Free energy of the Blume–Capel model on the square lattice

The infinite square lattice has a site at each integer (x,y). Bonds join sites that differ by (1,0) or (0,1). Each site has a spin σ = +1, 0 or −1. The Boltzmann weight has a factor (5/2)^(σᵢσⱼ) for each bond. Bound κ = lim Z^(1/N), where Z sums these weights on a rectangle of N sites with free boundaries. The free energy per site is −kT ln κ.

Bounds are rounded outwards (lower ones down, upper ones up). Gaps and percentages come from the printed numbers.

Let λₙ and μₙ be the growth factors of Z per row on an open strip and on a cylinder, with rows of n sites. Building Z column by column instead uses a matrix S that is symmetric, because the weights are mirror symmetric. It is also positive semidefinite, by Schur's product theorem, since the matrix of weights along a bond of a row is. Rayleigh's principle for S, with half of a strip as trial vector, gives κ^(n−m) ≥ λₙ/λₘ for any m < n, and tr Sⁿ gives κⁿ ≤ μₙ (Calkin–Wilf).

Each growth factor is the top eigenvalue of a transfer matrix T. Rows equivalent under spatial symmetry or exchanging + with − form one class. Entry (i, j) sums the weights of all rows of class j that can follow one of class i.

Strip of 1, on +, 0: 10T = [29 10; 20 10], so λ₁ = (39 + 3√129)/20 ≈ 3.6537.
Strip of 2, on ++, +0, +−, 00: 1000T = [16025 5800 800 1000; 7250 4900 1160 1000; 5000 5800 2564 1000; 5000 4000 800 1000] maps (55, 30, 27, 22) to (1098975, 599070, 540228, 438600), so 438600/22 ≤ 1000λ₂ ≤ 540228/27. Numerically, λ₂ ≈ 19.979.
Cylinder of 2, joined both ways round, on ++, +0, +−, 00: 10000T = [400625 58000 3200 10000; 181250 49000 4640 10000; 125000 58000 10256 10000; 125000 40000 3200 10000] maps (35, 17, 13, 12) to (15169475, 7357070, 5614328, 5216600), so 5614328/13 ≤ 10000μ₂ ≤ 5216600/12. Numerically, μ₂ ≈ 43.338.

Each eigenvalue lies between a Rayleigh quotient and the largest ratio (Tv)ᵢ/vᵢ of a positive vector (Collatz–Wielandt), and what follows uses those enclosures unrounded, or the exact values. The table takes the best m, and gives the least gap so far in ln κ over the estimated entropy, Δ ≈ 0.14 per site.
n | m | κ ≥ | κ ≤ | gap/Δ | time
2 | 1 | 5.4681 | 6.5832 | 133% | <0.01 s
3 | 2 | 6.0880 | 6.4565 | 42% | <0.01 s
4 | 3 | 6.3107 | 6.4365 | 14% | <0.01 s
5 | 4 | 6.3900 | 6.4325 | 4.7% | <0.01 s
6 | 5 | 6.4173 | 6.4316 | 1.6% | 0.01 s
7 | 6 | 6.4265 | 6.4314 | 0.54% | 0.04 s
8 | 7 | 6.4296 | 6.4313 | 0.19% | 0.1 s
9 | 8 | 6.43071 | 6.43125 | 0.060% | 0.4 s
10 | 9 | 6.43106 | 6.43125 | 0.021% | 1 s
11 | 10 | 6.431180 | 6.431240 | 0.0067% | 4 s
12 | 11 | 6.431219 | 6.431240 | 0.0023% | 14 s

In ln κ, the row n = 4 lies 14% of Δ below the best lower bound and 0.58% above the best upper one, whereas the naive λ₄^(1/4) = 5.264 lies 143% below the lower.

Altogether 1.8611641 ≤ ln κ ≤ 1.8611674. Averaging each interaction independently, like Pauling, gives κ ≈ 3 × (6/5)² = 4.3200, whose logarithm lies 284% of Δ below the lower bound.